Delsarte–Yudin bounds for 44 particles on the sphere S⁵ with the Hertzian repulsion max(0, 1 − r/1.7)^(5/2)

N = 44 classical particles lie on the unit sphere in ℝ⁶, and r is the chord between two. The energy E sums max(0, 1 − r/1.7)^(5/2) over all 946 pairs, and E₀ is its minimum. Particles may coincide.

Bounds are rounded outwards (lower ones down, upper ones up). Gaps and the slack on the trial come from the printed bounds.

Write max(0, 1 − r/1.7)^(5/2) as f(t), with t = x·y = 1 − r²/2. The zonal polynomials of S⁵ are P₁ = t, P₂ = (6t² − 1)/5, P₃ = (8t³ − 3t)/5, P₄ = (80t⁴ − 48t² + 3)/35, P₅ = (24t⁵ − 20t³ + 3t)/7, … By the addition theorem, each structure factor S_k = 1 + (1/22) Σ_pairs P_k(t) is a sum of squares. For h = Σ c_k P_k,
E = 968 c₀ − 22 h(1) + Σ_pairs (f − h) + 22 Σ_(k≥1) c_k S_k,
so E₀ ≥ 968 c₀ − 22 h(1) if h ≤ f and c₁, c₂, … ≥ 0. Numerically f = 0.0434 + 0.139 P₁ + 0.187 P₂ + 0.142 P₃ + 0.0827 P₄ + 0.0581 P₅ + 0.0455 P₆ + 0.0325 P₇ + 0.0267 P₈ + … No coefficient with 1 ≤ k ≤ 20 is below −10⁻⁵.

Linear programs find h, and interval arithmetic proves h ≤ f. The dual optimum (uncertified) gives a particle w partners at each contact point t, and its first negative S_k shows the least degree worth trying next.
degree | t (w) with w ≥ 0.01 | f(t) | lower bound | next S_k ≤ −0.002 (k ≤ 14) | seconds
1 | −0.023 (43) | 0.01 | 9.4 | S₂ = −7.6 | 0.09
2 | −1 (5.7), 0.127 (37.3) | 0, 0.023 | 19.1 | S₃ = −7.4 | 0.07
3 | −0.453 (19), 0.318 (24) | 0, 0.055 | 28.910 | S₄ = −1.6 | 0.06
4 | −1 (0.46), −0.74 (2.6), −0.295 (20.3), 0.371 (19.7) | 0, 0, 0.001, 0.068 | 29.6179 | – | 0.1

The best of 300 descents has, numerically, 2 kinds of site (32 + 12). Its pairs lie at t = −1 (×22), −0.408 (×192), −1/3 (×240), 0 (×60), 1/3 (×240), 0.408 (×192), where f = 0, 1.853×10⁻⁵, 0.0003084, 0.01159, 0.05827, 0.07780 (at the unrounded t). Its S_k start 0, 0, 0, 0.0096, 0, 3.9, 0, 1.0. Its verified energy gives 29.6179 ≤ E₀ ≤ 29.6950. Random positions average 41.06, so the correlation energy (the amount that the upper bound saves) is 11.37. Relative to the correlation energy, the gap is 178% at degree 1, 93% at 2, 6.9% at 3 and 0.68% at 4.

A short certificate is exactly
h = 0.040659 + 0.12684 P₁ + 0.15766 P₂ + 0.0946 P₃ + 0.02312 P₄,
with h ≤ f proved on 34 subintervals. It has h(1) = 0.442879 against f(1) = 1, so E₀ ≥ 29.6145. Its slack on the trial is 0.0805. From unrounded values, S₄ supplies 6.1% of that. The table shares out the rest, assigning the trial's pairs to the nearest local minimum of f − h.
t | P₁, P₂, P₃, P₄ | f | h | pairs | share of slack
−1 | −1, 1, −1, 1 | 0 | −0.000001 | 22 | under 0.1%
−0.74 | −0.74, 0.457, −0.204, 0.02 | 0 | −2×10⁻⁸ | 0 | 0%
−0.295 | −0.295, −0.096, 0.136, −0.016 | 0.000657 | 0.000655 | 492 | 64.9%
0.371 | 0.371, −0.035, −0.141, −0.06 | 0.067521 | 0.067515 | 432 | 29.0%

The same h gives E₀ ≥ 0.0203295N² − 0.2214395N for every N.
N | lower | upper
42 | 26.560 | 26.671
43 | 28.067 | 28.172
44 | 29.6145 | 29.6950
45 | 31.202 | 31.322
46 | 32.831 | 32.989